¹²C in the p3/2–p1/2 shell model with pairing and quadrupole forces, spin 3

¹²C is modelled as four protons and four neutrons outside an inert ⁴He core, in the finite basis of the orbits 0p3/2 and 0p1/2 at ε = 0 and 3 MeV. They interact only through isovector pairing of time-reversed states, with G = 1.5 MeV (so that a J = 0 pair in one orbit gains (j + ½)G), and the force −0.7 MeV·(r₁r₂/b²)² P₂(cos θ₁₂) between distinct nucleons, for oscillator orbitals of length b. Bound E, the lowest of the 8 levels with spin I = 3.

After allowing for any numerical error, bounds are rounded outwards (lower ones down, upper ones up). Gaps come from the printed numbers.

Diagonal elements of the interaction V, in MeV:
p3/2–p3/2, J = 0…3: −3.88, −0.17, 0.53, −0.17
p3/2–p1/2, J = 1, 2: −0.88, −0.17 (T = 0) and 0.88, 0.17 (T = 1)
p1/2–p1/2, J = 0, 1: −1.50, 0
Between J = 0 pairs in p3/2, p1/2, V ≈ [−3.88, −3.36; −3.36, −1.50].

Average over all determinants of protons (p3/2)⁴, neutrons (p3/2)⁴. Pair counts times means of the unrounded V, isospin 0 then 1, are 10·(−0.1750) + 18·(−0.2083) for p3/2–p3/2. With Σε = 0, this centroid, taken without regard to spin, is −5.50.

H is the sum over 28 pairs of V + (ε₁ + ε₂)/7, whose lowest eigenvalues, with their (J, T), are at least −5.987 (0, 1), −1.486 (1, 0), −0.176 (3, 0) and 0.067 (2, 1). So E ≥ 28·(−5.987) ≥ −167.64. By Yang's bound one pair state holds at most 8·6/(2·12) = 2 pairs, so filling the multiplets gives E ≥ 6·(−5.987) + 6·(−1.486) + 14·(−0.176) + 2·0.067 ≥ −47.17.

Minimizing ⟨H⟩ over two-body density matrices that obey necessary conditions gives a lower bound. Coupled to good angular momentum, the matrix has 15 entries, with ⟨I²⟩ = 12 (which fixes the spin only on average). D, Q and G require ⟨O†O⟩ ≥ 0 for O = aa, a†a† and a†a, and T1 and T2 require ⟨O†O + OO†⟩ ≥ 0 for a†a†a† and a†a†a, in blocks labelled by the rank and isospin of O. Where a row's optimum clearly violates a block not yet imposed, one is named.
conditions | blocks, largest size | E ≥ | gap | violated eigenvalue | time
D | 6, 3 | −88.07 | 1461% | G(1, 0): −3.1 | 10 ms
DQ | 12, 3 | −11.32 | 233% | G(1, 0): −0.72 | 20 ms
DG | 14, 4 | −6.58 | 157% | Q(0, 1): −0.22 | 30 ms
DQG | 20, 4 | −4.58 | 125% | T2(1/2, 1/2): −0.17 | 30 ms
+T1 | 27, 5 | −4.58 | 125% | T2(1/2, 1/2): −0.17 | 40 ms
+T2 | 36, 17 | −1.92 | 83% | – | 80 ms
From above, diagonalization (12 states, 20 ms) gives 3.25. So −1.92 ≤ E ≤ 3.25 MeV, with the lower bound from the +T2 row, whose own certificate isn't printed. Gaps to that upper bound are shares of 6.25 MeV, the depth of V's lowest eigenvalue.

In the trial state, the DQG certificate's squares make up its gap of 7.83 MeV (Q 56%, G 44%). Of its 8 G blocks, these matter most. Listed, from unrounded values, are the lowest eigenvalue at the DQ optimum, the MeV lost if the block is dropped, its squares' value in the trial state, and the main transitions in its leading square.
block | eigenvalue | loss | value | transitions
(1, 0) | −0.72 | 1.4 | 1.92 | 44% p1/2→p3/2, 25% p3/2→p1/2, 16% p1/2→p1/2
(0, 1) | −0.29 | 0.58 | 1.49 | 93% p3/2→p3/2, 7% p1/2→p1/2

The orbits' occupations (uncertified), and the number of pairs in the fullest J = 0 isotriplet:
optimum | p3/2 | p1/2 | pairs
DQ | 5.44 | 2.56 | 4.14
DQG | 5.74 | 2.26 | 2.63
+T1 | 5.74 | 2.26 | 2.63
+T2 | 6.24 | 1.76 | 2.13
diagonalization | 5.79 | 2.21 | 1.52

The lowest level of each of these spins, with the same H, has these two lower bounds and upper bound:
I | DQG | +T2 | E ≤
0 | −11.56 | −10.84 | −10.82
1 | −10.64 | −9.57 | −2.44
2 | −8.63 | −6.63 | −4.73
3 | −4.58 | −1.92 | 3.25
4 | 3.36 | 4.81 | 4.82
Above the I = 0 level, I = 2 lies at 4.19 to 6.11, I = 1 lies at 1.25 to 8.40 and I = 3 lies at 8.90 to 14.09 MeV, and I = 4 lies above it too. A mixture of the I = 0 and 4 trial states has the same ⟨I²⟩ as I = 3 and an energy of at most −1.43, so no further positivity condition could lift that spin's bound above that energy.